Stability against breakup of charges (+2, +2, −3, −1) of masses (10, 3, 1.5, 1) in a plane

Four point charges move in a continuous plane, with H = Σ pᵢ²/2mᵢ + Σᵢ<ⱼ qᵢqⱼ/rᵢⱼ and ħ = 1. Particles 1 to 4 have charges +2, +2, −3, −1 and masses 10, 3, 1.5, 1. E is the bottom of the spectrum, at zero total momentum. Labels such as 13 name groups of particles. Is there a bound state, and by how much?

All bounds are rounded outwards (lower ones down, upper ones up). Percentages come from the printed numbers and, except the first trial function's, are rounded down.

By the HVZ theorem the continuum starts at the lowest breakup into two fragments. A trial energy proves binding only against lower bounds on those. A fragment with no attraction counts as 0, and a pair with attraction −g/r and ν = 1/mᵢ + 1/mⱼ has −2g²/ν. Triples are bounded below by a verified local energy (Barta) or by their pairs. Upper bounds come from Gaussians or from their own breakups. Rounded outwards:
13: g = 6, ν = 23/30, energy [−93.914, −93.913]
14: g = 2, ν = 1.1, energy [−7.273, −7.272]
23: g = 6, ν = 1, energy −72
24: g = 2, ν = 4/3, energy −6
123: [−119.775, −118.831], at least 26% below its pair 13
124: [−7.290, −7.272], not shown to be below its pair 14
134: [−94.082, −93.913], not shown to be below its pair 13
234: [−72.115, −72.000], not shown to be below its pair 23

The breakups are:
fragments | their charges | energy
123 + 4 | +1, −1 | [−119.775, −118.831]
13 + 24 | −1, +1 | [−99.914, −99.913]
134 + 2 | −2, +2 | [−94.082, −93.913]
14 + 23 | +1, −1 | [−79.273, −79.272]
234 + 1 | −2, +2 | [−72.115, −72.000]
124 + 3 | +3, −3 | [−7.290, −7.272]
12 + 34 | +4, −4 | 0
The lowest is 123 + 4. If the lowest breakup has oppositely charged fragments, their 1/r tail binds them. Here every breakup is of that type. So the system is bound whatever a trial function gives.

A first trial function is exp(−Σ aᵢⱼrᵢⱼ²), with a₁₃ = 92, a₁₄ = 0.84, a₂₃ = 10, a₂₄ = 1.0 and the rest zero. Its kinetic energy is Σaν ≈ (92 × 23/30 + 0.84 × 1.1 + 10 × 1 + 1.0 × 4/3) ≈ 82.8. Each ⟨1/r⟩ is √(2π/Ω), where Ω is the pair's resistance in a network of conductances aᵢⱼ: Ω₁₂ = 0.1055, Ω₁₃ = 0.01082, Ω₁₄ = 0.5746, Ω₂₃ = 0.09565, Ω₂₄ = 0.5655, Ω₃₄ = 0.5742. The potential energy is 4 × 7.717 − 6 × 24.10 − 2 × 3.307 − 6 × 8.105 − 2 × 3.333 + 3 × 3.308 ≈ −165.7. The total, about −82.9, is 31% short of −119.775.

Sums of such Gaussians, with every aᵢⱼ locally optimized as a random search adds terms, under a growing cap on their widths, give in ball arithmetic the upper bounds U. Margins are relative, and rounded down.
Gaussians | U | margin below −119.775 | below −118.831 (no proof) | seconds
1 | −86.5 | −27.8% | −27.3% | 0.02
3 | −109.8 | −8.33% | −7.60% | 0.09
8 | −118.7 | −0.898% | −0.111% | 0.3
20 | −120.467 | 0.577% | 1.37% | 1.0
60 | −121.008 | 1.02% | 1.83% | 3.2
200 | −121.066 | 1.07% | 1.88% | 13

U first passes −119.775 with 20 Gaussians. The system is bound, by at least 1.29. A separate splitting of H into triples gives E ≥ −125.19, so the binding energy is at most 6.36.

In the last trial state (⟨1/r⟩ is rounded so as to raise the energy, and ⟨r⟩ is uncertified):
pairs | qᵢqⱼ | ⟨1/r⟩ | ⟨r⟩ | ⟨r⟩ of the pair alone
12 | +4 | 12.338 | 0.122 | –
13 | −6 | 28.837 | 0.0708 | 0.0639
14 | −2 | 4.1048 | 0.479 | 0.275
23 | −6 | 18.887 | 0.108 | 0.0833
24 | −2 | 4.1937 | 0.481 | 0.333
34 | +3 | 3.8217 | 0.484 | –